Frustrating spins 5/2 on a 6-site fragment of the face-centred cubic lattice

All 6 sites have spin s = 5/2. H = Σ J Sᵢ·Sⱼ over 10 bonds:
J = 2 on 2–3, 2–5
J = 1 on 1–2, 2–4, 2–6
J = x on 1–3, 3–5, 3–6, 4–5, 5–6
As x rises from 0, bound the first point x* at which the ground state's total spin changes.

Bounds are rounded outwards (lower ones down, upper ones up), and the intercepts and slopes of the states' lines are rounded up. Percentages come from the printed bounds.

Write H = A + xB. For x ≤ 0, Lieb–Mattis applies to the sublattices {1,3,4,5,6} and {2}, of spins 5×5/2 = 25/2 and 5/2, so S = 10. Let E be the lowest energy with S = 10, and F that of the other 15 sectors. Certified diagonalization (0.5 s) gives, at x = 0:
S | multiplets | energy ≥ | slope ⟨B⟩ ≤
6 | 505 | −38.038 | 13.385
7 | 405 | −40.409 | 18.170
8 | 300 | −42.799 | 22.639
9 | 204 | −45.204 | 26.917
10 | 126 | −47.620 | 31.073
11 | 70 | −32.497 | 30.941
12 | 35 | −15.843 | 30.874
13 | 15 | 2.387 | 30.892
The 8 sectors left out have energy ≥ −35.691.

Split B into solvable pieces, with S(…) summing spins:
  0.5 S(3,5,6)² ≥ 0.5×(1/2)×(3/2) = 0.375
  S₁·S₃ ≥ −(5/2)×(5/2 + 1) = −8.75; likewise S₄·S₅
Subtract the squares' s(s+1) terms, 1.5×8.75 = 13.125. So B ≥ 0.375 − 2×8.75 − 13.125 = −30.25. By Weyl, F ≥ −45.204 − 30.25x while E's state at x = 0 gives E ≤ −47.619 + 31.073x, so x* ≥ 2.415/61.323 ≥ 0.0393.

E and F are concave, so they lie above their chords and below their states' lines ⟨A⟩ + x⟨B⟩. The spin holds while one of E's lines is under F's chords, and has changed once one of F's lines is under E's chords. A coarse scan first finds the spin changed at x = 0.5, so start there.
x = 0.5: E ≥ −32.115 with line −47.576 + 30.925x, and F ≥ −34.32 (S = 7) with line −37.745 + 6.852x.
  −47.619 + 31.073x minus F's chord is −2.415 at 0 and 2.2375 at 0.5, so x* ≥ 0.5×2.415/4.6525 ≥ 0.25.
  −37.745 + 6.852x minus E's chord is 9.875 at 0 and −2.204 at 0.5, so x* ≤ 0.5×9.875/12.079 ≤ 0.41.
x = 0.3: E ≥ −38.308 with line −47.607 + 31.002x, and F ≥ −37.743 (S = 9) with line −44.52 + 22.595x.
  [0, 0.3] is safe: at worst, at 0.3, −38.306 < −37.743.
  −47.607 + 31.002x minus F's chord is −0.5634 at 0.3 and 2.214 at 0.5, so x* ≥ 0.3 + 0.2×0.5634/2.7774 ≥ 0.340.
  −44.52 + 22.595x minus E's chord is 0.5665 at 0.3 and −1.1075 at 0.5, so x* ≤ 0.3 + 0.2×0.5665/1.674 ≤ 0.368.
x = 0.38: E ≥ −35.8284 with line −47.5985 + 30.9743x, and F ≥ −35.9553 (S = 9) with line −44.3659 + 22.1335x.
  −47.5985 + 30.9743x minus F's chord is −0.56321 at 0.3 and 0.127034 at 0.38, so x* ≥ 0.3 + 0.08×0.56321/0.690244 ≥ 0.3652.
  −44.3659 + 22.1335x minus E's chord is 0.58215 at 0.3 and −0.12677 at 0.38, so x* ≤ 0.3 + 0.08×0.58215/0.70892 ≤ 0.3657.

So 0.3652 ≤ x* ≤ 0.3657. The width is 0.14% of the lower end, and Weyl's bound reached 11% of that end. Classical spins start to cant near 0.369. Further diagonalization finds a ground state with S = 9 at x = 0.367; S = 7 at x = 0.5; S = 4 at x = 1; S = 3 at x = 1.5; S = 2 at x = 2; S = 1 at x = 3 and 5; S = 0 at x = 10.